Ground-state bootstrap of a loop of three Josephson junctions

Superconducting islands 1 and 2 and the ground, 0, are joined by the junctions 1–0, 1–2 and 2–0. A junction of the default area, 1, has capacitance C and Josephson energy 0.5, in units of e²/2C. A further capacitance C joins 1–2. H = 4nᵀc⁻¹n + V, where c is the capacitance matrix in units of C, nⱼ = −i ∂/∂φⱼ counts Cooper pairs, with no cut-off, and
  V = −0.5 cos φ₁ − 0.5 cos φ₂ − 0.5 cos(φ₁ − φ₂).
Bound the ground energy E₀ on both sides.

Bounds, including derived ones, are rounded outwards (lower ones down, upper ones up). Gaps and growth factors come from the printed numbers, and keep two significant digits.

Here c = [3, −2; −2, 3], so the charging energy is 2.4n₁² + 3.2n₁n₂ + 2.4n₂². The ground state is invariant under (φ₁, φ₂) → (−φ₁, −φ₂) and (φ₁, φ₂) → (φ₂, φ₁). For an angle θ, write i[H, θ] = 2κm with [θ, m] = i, and V′ = i[m, V]. The stationarity of m sin tθ is the recursion 2κt⟨m cos tθ m⟩ = ⟨V′ sin tθ⟩ − ½κt³⟨cos tθ⟩. For instance, at t = 1:
  θ = φ₁: κ = 2.4, m = (3n₁ + 2n₂)/3, V′ = (3 sin φ₁ + 2 sin φ₂ + sin(φ₁ − φ₂))/6
    ⟨m cos θ m⟩ = (15 − 72⟨cos φ₁⟩ + 5⟨cos φ₂⟩ − 15⟨cos 2φ₁⟩ − 10⟨cos(φ₁ + φ₂)⟩ + 10⟨cos(φ₁ − φ₂)⟩ − 5⟨cos(2φ₁ − φ₂)⟩)/288
  θ = φ₁ − φ₂: κ = 1.6, m = 0.5n₁ − 0.5n₂, V′ = 0.25 sin φ₁ − 0.25 sin φ₂ + 0.5 sin(φ₁ − φ₂)
    ⟨m cos θ m⟩ = (10 + 5⟨cos φ₁⟩ + 5⟨cos φ₂⟩ − 32⟨cos(φ₁ − φ₂)⟩ − 5⟨cos(2φ₁ − φ₂)⟩ − 5⟨cos(φ₁ − 2φ₂)⟩ − 10⟨cos(2φ₁ − 2φ₂)⟩)/128

For a real periodic F, H is the local energy ε = (H exp F)/exp F plus a positive form in the operators ∂ⱼ − ∂ⱼF. Take
  F = 0.18 cos φ₁ + 0.18 cos φ₂ + 0.28 cos(φ₁ − φ₂)
  ∂₁F = −0.18 sin φ₁ − 0.28 sin(φ₁ − φ₂)
  ∂₂F = −0.18 sin φ₂ + 0.28 sin(φ₁ − φ₂)
  ε = −0.14048 − 0.10832 cos φ₁ − 0.10832 cos φ₂ + 0.03888 cos 2φ₁ + 0.05184 cos(φ₁ + φ₂) − 0.10384 cos(φ₁ − φ₂) + 0.03888 cos 2φ₂ + 0.04032 cos(2φ₁ − φ₂) + 0.04032 cos(φ₁ − 2φ₂) + 0.06272 cos(2φ₁ − 2φ₂)
A sum of squares proves ε ≥ −0.37, so E₀ ≥ −0.37. With more harmonics,
  F = 0.21 cos φ₁ + 0.21 cos φ₂ − 0.01 cos(φ₁ + φ₂) + 0.31 cos(φ₁ − φ₂) − 0.01 cos(2φ₁ − φ₂) − 0.01 cos(φ₁ − 2φ₂) − 0.01 cos(2φ₁ − 2φ₂)
  ε = −0.184 − 0.03272 cos φ₁ − 0.03272 cos φ₂ + 0.05124 cos 2φ₁ − 0.0096 cos(φ₁ + φ₂) − 0.0512 cos(φ₁ − φ₂) + 0.05124 cos 2φ₂ + 0.0004 cos 3φ₁ − 0.0084 cos(2φ₁ + φ₂) − 0.00096 cos(2φ₁ − φ₂) − 0.0084 cos(φ₁ + 2φ₂) − 0.00096 cos(φ₁ − 2φ₂) + 0.0004 cos 3φ₂ − 0.00672 cos(3φ₁ − φ₂) + 0.0004 cos(2φ₁ + 2φ₂) + 0.01624 cos(2φ₁ − 2φ₂) − 0.00672 cos(φ₁ − 3φ₂) − 0.0108 cos(3φ₁ − 2φ₂) − 0.0108 cos(2φ₁ − 3φ₂) + 0.00028 cos(4φ₁ − 2φ₂) − 0.00976 cos(3φ₁ − 3φ₂) + 0.00028 cos(2φ₁ − 4φ₂) + 0.00048 cos(4φ₁ − 3φ₂) + 0.00048 cos(3φ₁ − 4φ₂) + 0.00032 cos(4φ₁ − 4φ₂)
Now ε ≥ −0.311, so E₀ ≥ −0.311.

At level L, an operator O combines products of up to L of V's exponentials, and of up to L − 1 with one nⱼ. Every state has ⟨O†O⟩ ≥ 0, and the ground state is stationary and has ⟨O†[H, O]⟩ ≥ 0 too. The least and greatest ⟨H⟩ that they allow bound E₀, by exactly checked semidefinite duals. The gap is from the lower bound to the best trial energy, relative to the energy gained from V, −E₀ ≈ 0.216.

L | operators | lower, from ⟨O†O⟩ alone | lower | upper | gap | seconds
1 | 9 | −0.374 | −0.254 | none | 0.18 | 0.1
2 | 33 | −0.2219 | −0.215948 | 0.408 | 4.1×10⁻⁴ | 0.2
3 | 75 | −0.21599 | −0.215859139 | 0.271 | 1.4×10⁻⁸ | 1

Trial states give E₀ ≤ −0.126 (a product state) and E₀ ≤ −0.215859136 (all |nⱼ| ≤ 15). The bootstrap's upper bound can't pass about 0.070, the ground energy with n shifted by (0, 0.5), whose commutators are the same. With constraints left out at level 2:

restriction | lower | distance from the best trial energy grows by
no exponential multiplies an nⱼ | −0.2212 | ×60
only multiples of one term's angle | −0.21625 | ×4.4
⟨O†[H, O]⟩ ≥ 0 only at level 1, stationarity kept | −0.2205 | ×52
no new operator uses φ₁ or φ₂ | −0.241 | ×280
no new operator uses φ₁ − φ₂ | −0.230 | ×160

The constraints bound other means too. The last two columns are uncertified.

mean of | certified at level 2, with ⟨H⟩ ≤ the trial energy | an optimum of ⟨O†O⟩ ≥ 0 at level 1 | product state
cos φ₁ | [0.2713, 0.2769] | 0.41 | 0.25
cos(φ₁ − φ₂) | [0.3500, 0.3582] | 0.49 | 0.060
n₁² | [0.0860, 0.0896] | 0.10 | 0.031
n₁n₂ | [−0.0597, −0.0567] | −0.065 | 0 within 10⁻⁴

O = −0.1 sin φ₁ + 0.1 sin φ₂ − sin(φ₁ − φ₂) has zero mean, ⟨O[H, O]⟩ ≤ 0.913 and ⟨O²⟩ ≥ 0.523, so E₁ − E₀ ≤ 1.746 (diagonalization gives 1.650). With a flux phase of π/2 on junction 1–2 instead, level 2 and a trial state put E₀ in [−0.17991, −0.17985], higher by at least 0.0359. With a flux phase of π on junction 1–2 instead, level 2 and a trial state put E₀ in [−0.14170, −0.14167], higher by at least 0.0741. Second-order perturbation theory gives −0.1823, which is provably too high.